Barta bounds for the 3pπ level of AlN¹⁹⁺ at R = 0.6

An electron in ℝ³ has H = −½Δ − 13/r_A − 7/r_B in atomic units, with A and B fixed 0.6 apart. With ξ = (r_A+r_B)/0.6 and η = (r_B−r_A)/0.6, 3pπ is ρe^(iφ)f(ξ)g(η), in cylindrical ρ and φ, where f has one node and g has no node. We enclose its energy E without any integral.

Bounds are rounded outwards (lower ones down, upper ones up). Gaps come from the printed bounds.

For E = −(50/9)p², 2r_Ar_B(H−E) acts on fg as the sum of
X = −(ξ²−1)∂² − 4ξ∂ + p²(ξ²−1) − 12ξ and Y = −(1−η²)∂² + 4η∂ + p²(1−η²) − 3.6η.
X's second eigenvalue α and Y's lowest β grow with p and cancel at 3pπ, so α + β ≥ 0 at some p proves E ≥ −(50/9)p². Barta's inequality, applied between the nodes, keeps them within the ranges of Xf/f and Yg/g for trial functions with the right numbers of nodes. These ratios have poles unless Xf and Yg vanish at the nodes.

From below, take p = 1.73, t = (ξ−1)/(ξ+1) in [0,1), and f = (ξ+1)^(1.47) e^(−1.73ξ)h(t). Then Xf/f has the term (3.46×3.47 − 12)ξ ≥ 0.0062, and the rest is −8.0262 − 3.6309t − [t(1−t)²h″ + (2 − 5.98t − 2.94t²)h′]/h. Put h = (t−0.295)exp(∫v dt) with v = ℓ + (t−0.295)(−0.01), where ℓ ≈ 0.0680 has the least degree that makes Xf vanish at 0.295. That makes the rest
−1.3885 + 0.0106t − 0.0357t² − 0.0074t³ + 0.0016t⁴ − 0.0001t⁵,
whose turning and end values are −1.3885 at t = 0, −1.3878 at 0.14 and −1.4194 at 1. Adding the ξ term's 0.0062, α ≥ −1.414.
Put g = exp(∫v dη) with v = 0.95 + 0.41η. Then Yg/g = 2.9929 − 3.6η − 2.9929η² − (1−η²)(1.3125 + 0.779η + 0.1681η²) + 4η(0.95 + 0.41η)
= 1.6804 − 0.579η − 0.2085η² + 0.779η³ + 0.1681η⁴,
whose turning and end values are 1.4400 at η = −1, 1.8347 at −0.44, 1.4438 at 0.55 and 1.8400 at 1. So β ≥ 1.440, α + β ≥ 0.026, and E ≥ −(50/9)(1.73)² ≥ −16.63. Here and below, coefficients are shown rounded, but each step and value uses the exact ones.

From above, take p = 1.715, and f = (ξ+1)^(1.498) e^(−1.715ξ)h(t). Then Xf/f has the term (3.43×3.498 − 12)ξ ≤ −0.00186, and the rest is −8.1341 − 3.7420t − [t(1−t)²h″ + (2 − 5.864t − 2.996t²)h′]/h. Put h = (t−0.2992)exp(∫v dt) with v = ℓ + (t−0.2992)(−0.007), where ℓ ≈ 0.0773 has the least degree that makes Xf vanish at 0.2992. That makes the rest
−1.6084 + 0.0111t + 0.0139t² − 0.0085t³ + 0.0012t⁴ − (5×10⁻⁵)t⁵,
which runs from −1.6084 at t = 0 to −1.5908 at 1. Adding the ξ term's −0.00186, α ≤ −1.592.
Put g = exp(∫v dη) with v = 1.081 + 0.214η. Then Yg/g = 2.9412 − 3.6η − 2.9412η² − (1−η²)(1.3826 + 0.4627η + 0.0458η²) + 4η(1.081 + 0.214η)
= 1.5587 + 0.2613η − 0.7485η² + 0.4627η³ + 0.0458η⁴,
whose turning and end values are 0.1320 at η = −1, 1.5850 at 0.22, 1.5433 at 0.75 and 1.5800 at 1. So β ≤ 1.585, α + β ≤ −0.007, and E ≤ −(50/9)(1.715)² ≤ −16.340.

At p = 1.73, α's floor −1.414 becomes −3.38 with the node 0.295 at 0.285, −2.13 with the node 0.295 at 0.305 and −1.388 without the coefficient −0.01. At p = 1.73, β's floor 1.440 becomes −1.96 without the coefficient 0.95 and −0.20 without the coefficient 0.41. A floor can rise here because the certificate's numbers were rounded. Without (ξ+1)^(1.47), Xf/f would fall like −5.08ξ and give no bound.

Tuning p, the nodes and the polynomials in the two exponents, of the listed degrees in t and η, gives these bounds on E. It starts from a fit to the finite-difference results below. The slack is how far the floors lie under α and β at the true p.
degrees | lower | upper | gap/(−E) | slack under α, β | time
1, 0 | −24.2 | −13.8 | 63% | 0.003, 5 | 80 ms
1, 1 | −18.5 | −16.1 | 15% | 0.003, 2 | 0.1 s
2, 2 | −16.56 | −16.36 | 1.2% | 0.0001, 0.1 | 0.1 s
2, 3 | −16.437 | −16.417 | 0.12% | 0.0001, 0.01 | 0.1 s
3, 4 | −16.4238 | −16.4223 | 0.0091% | <10⁻⁶, 0.0003 | 0.1 s
4, 6 | −16.42350 | −16.42337 | 0.00079% | <10⁻⁶, 6×10⁻⁵ | 0.2 s
5, 8 | −16.4234404 | −16.4234345 | 3.6×10⁻⁵% | <10⁻⁶, 3×10⁻⁶ | 0.3 s

Finite differences, uncertified, give E ≈ −16.4234 and α = −β ≈ −1.540, with f vanishing at t ≈ 0.298. At degree 2, the best Yg/g touches its floor at −1.00 (weight 0.10) and 0.53 (weight 0.90), the weights being the Lagrange multipliers of the search for the highest floor. As a distribution these have ⟨η⟩ = 0.38 and ⟨η²⟩ = 0.35, against the true 0.39 and 0.30.